Cutting a C₂₁H₁₅ radical with four hexagons into fragments: lower bounds in the Hubbard model

The molecule is C₂₁H₁₅, with the SMILES [CH2]c1cc(C=C)c2cc3ccc4ccccc4c3cc2c1. Its 21 carbons, numbered in that order, have one π orbital each, and the 24 bonds are 1–2–3–4–5–6, 7–8–…–21, 2–21, 4–7, 7–20, 9–18 and 12–17. The Hamiltonian is H = −t Σ hᵢⱼ + U Σ nᵢ↑nᵢ↓, where hᵢⱼ = Σσ (c†ᵢσ cⱼσ + h.c.) hops along a bond. Here t = 1 and U = 4, so energies are in units of t.

We bound E₀, the lowest energy of this finite lattice model with 21 π electrons, using interacting pieces of at most six atoms.

Bounds are rounded outwards (lower ones down, upper ones up, after a tiny safety margin that can shift even round values), unless marked “about”. Gaps and percentages come from the printed numbers.

From above, the best determinant found gives −11.036 and a matrix-product state of bond dimension 300 gives E₀ ≤ −13.334, with a hopping energy of −22.8. For a lower bound, put xᵢ = nᵢ − 1 and qᵢ = xᵢ²/2. Since Σxᵢ = 0, the on-site terms equal 4Σqᵢ. If H is cut into pieces, E₀ is at least the sum of their lowest eigenvalues, each taken over all electron numbers N and spins S (Anderson's bound).

Start with the bonds. Each term is shared equally among those of the 24 pieces that contain it. Like pieces share a row.

piece | how many | N, S | energy ≥
−h₁₂ + 4q₁ + (4/3)q₂ | 1 | 2, 0 | −1.0704
−h₂₃ + (4/3)q₂ + 2q₃ | 13 | 2, 0 | −1.3334
−h₄₇ + (4/3)(q₄ + q₇) | 5 | 2, 0 | −1.4416
−h₅₆ + 2q₅ + 4q₆ | 1 | 2, 0 | −1.0001
−h₁₀,₁₁ + 2(q₁₀ + q₁₁) | 4 | 2, 0 | −1.2361

So E₀ ≥ −1.0704 − 13×1.3334 − 5×1.4416 − 1.0001 − 4×1.2361 = −31.5571. The pieces' ground states disagree: ⟨q₅⟩ is 0.100 in {5, 6} but 0.154 in {4, 5} (the trial state has 0.098). Moving a little of a term to the piece where it contributes the higher energy raises the sum.

The next table tunes the shares, then adds a free-electron piece that spans the whole graph (its minimum is −Σ|one-electron levels|), and then lets overlapping pieces trade terms Sᵢ·Sⱼ, xᵢxⱼ and longer hops that cancel in the sum. A piece that lies inside a larger one is dropped. A linking piece is a bond that those rings miss, with its neighbours if that makes at most six.

pieces | how many | atoms in each | equal | tuned | free piece | trades | gap/hopping energy | seconds
bonds | 24 | 2 | −31.56 | −31.40 | −23.47 | −23.47 | 44% | 5.6
stars (an atom and its neighbours) | 19 | 3–4 | −18.67 | −16.09 | −16.09 | −16.00 | 12% | 4.9
connected triples | 35 | 3 | −20.88 | −18.97 | −18.51 | −18.46 | 22% | 12
hexagons with linking pieces | 6 | 4–6 | −17.16 | −16.68 | −16.54 | −16.31 | 13% | 9.4
connected sets of four | 58 | 4 | −20.62 | −15.91 | −15.91 | −15.33 | 8.8% | 120
bonds with all their neighbours | 22 | 4–6 | −18.25 | −15.31 | −15.31 | −14.75 | 6.2% | 76

For the bonds with all their neighbours, the three steps remove 60%, 0% and 11% of the equal shares' gap. The stars end above the hexagons with linking pieces, although the latter have up to six atoms. Without the free piece, the tuned bonds do worse than simply dropping U, which gives about −28.31.

Here is a whole certificate on the stars, with the shares from the column “tuned” rounded. A piece's slack is its mean in the trial state less its bound.

piece | copies | N, S | energy ≥ | slack
−h₁₂ − 0.7h₂₃ − 0.8h₂,₂₁ + 4q₁ + 4.1q₂ + 0.2q₃ + 1.1q₂₁ | 1 | 4, 1 | −1.553 | 0.168
−0.3(h₂₃ + h₃₄) − 0.1q₂ + 2.5q₃ + 0.2q₄ | 1 | 3, 1/2 | −0.416 | 0.111
−0.2(h₂,₂₁ + h₂₀,₂₁) + 1.4q₂₁ | 1 | tie, 2 to 4 electrons | −0.316 | 0.090
−0.7h₃₄ − 0.4h₄₅ − 0.5h₄₇ + 1.3q₃ + 3.9q₄ + 0.1q₅ − 0.1q₇ | 1 | 3, 1/2 or 5, 1/2 | −1.000 | 0.182
−0.6h₄₅ − h₅₆ − 0.1q₄ + 3.9q₅ + 4q₆ | 1 | 3, 1/2 | −1.091 | 0.038
−0.5(h₄₇ + h₇,₂₀) − 0.8h₇₈ + 4q₇ + 1.1q₈ | 1 | tie, 3 to 5 electrons | −1.206 | 0.234
−0.2(h₇₈ + h₈₉) + 0.2q₇ + 1.9q₈ − 0.1q₉ | 1 | 2, 0 or 4, 0 | −0.258 | 0.083
−0.5h₇,₂₀ − 0.8(h₁₉,₂₀ + h₂₀,₂₁) − 0.1q₇ + 0.8q₁₉ + 4.1q₂₀ + 1.5q₂₁ | 1 | 3, 1/2 or 5, 1/2 | −1.396 | 0.266
−0.8h₈₉ − 0.6h₉,₁₀ − 0.5h₉,₁₈ + q₈ + 4.2q₉ + 0.2q₁₀ − 0.1q₁₈ | 1 | 3, 1/2 or 5, 1/2 | −1.284 | 0.251
−0.4h₉,₁₀ − 0.5h₁₀,₁₁ − 0.1q₉ + 3q₁₀ + 0.7q₁₁ | 1 | 3, 1/2 | −0.651 | 0.107
−0.5(h₉,₁₈ + h₁₇,₁₈) − 0.8h₁₈,₁₉ + 3.9q₁₈ + 1.2q₁₉ | 1 | tie, 3 to 5 electrons | −1.208 | 0.225
−0.5h₁₀,₁₁ − 0.4h₁₁,₁₂ + 0.8q₁₀ + 3q₁₁ − 0.1q₁₂ | 1 | 3, 1/2 | −0.641 | 0.110
−0.6h₁₁,₁₂ − 0.7h₁₂,₁₃ − 0.5h₁₂,₁₇ + 0.3q₁₁ + 4.2q₁₂ + 0.6q₁₃ − 0.1q₁₇ | 1 | 3, 1/2 or 5, 1/2 | −1.200 | 0.237
−0.3h₁₂,₁₃ − 0.4h₁₃,₁₄ − 0.1q₁₂ + 2.4q₁₃ + 0.4q₁₄ | 1 | 2, 0 or 4, 0 | −0.530 | 0.100
−0.5(h₁₂,₁₇ + h₁₇,₁₈) − 0.7h₁₆,₁₇ + 0.6q₁₆ + 4.2q₁₇ | 1 | tie, 3 to 5 electrons | −1.118 | 0.226
−0.6h₁₃,₁₄ − 0.5h₁₄,₁₅ + q₁₃ + 3.8q₁₄ − 0.2q₁₅ | 1 | 2, 0 or 4, 0 | −0.777 | 0.125
−0.5h₁₄,₁₅ − 0.6h₁₅,₁₆ − 0.2q₁₄ + 3.7q₁₅ + 0.8q₁₆ | 1 | 2, 0 or 4, 0 | −0.814 | 0.132
−0.4h₁₅,₁₆ − 0.3h₁₆,₁₇ + 0.5q₁₅ + 2.6q₁₆ − 0.1q₁₇ | 1 | 2, 0 or 4, 0 | −0.495 | 0.097
−0.2(h₁₈,₁₉ + h₁₉,₂₀) + 0.2q₁₈ + 2q₁₉ − 0.1q₂₀ | 1 | 2, 0 or 4, 0 | −0.250 | 0.089

So E₀ ≥ −1.553 − 0.416 − 0.316 − 1.000 − 1.091 − 1.206 − 0.258 − 1.396 − 1.284 − 0.651 − 1.208 − 0.641 − 1.200 − 0.530 − 1.118 − 0.777 − 0.814 − 0.495 − 0.250 = −16.204. The slacks add up to 2.871, which is this certificate's gap up to rounding, and 9% of that lies in the piece on {7, 19, 20, 21}. The best entry in the table of all the cuts gives −14.75 ≤ E₀ ≤ −13.334.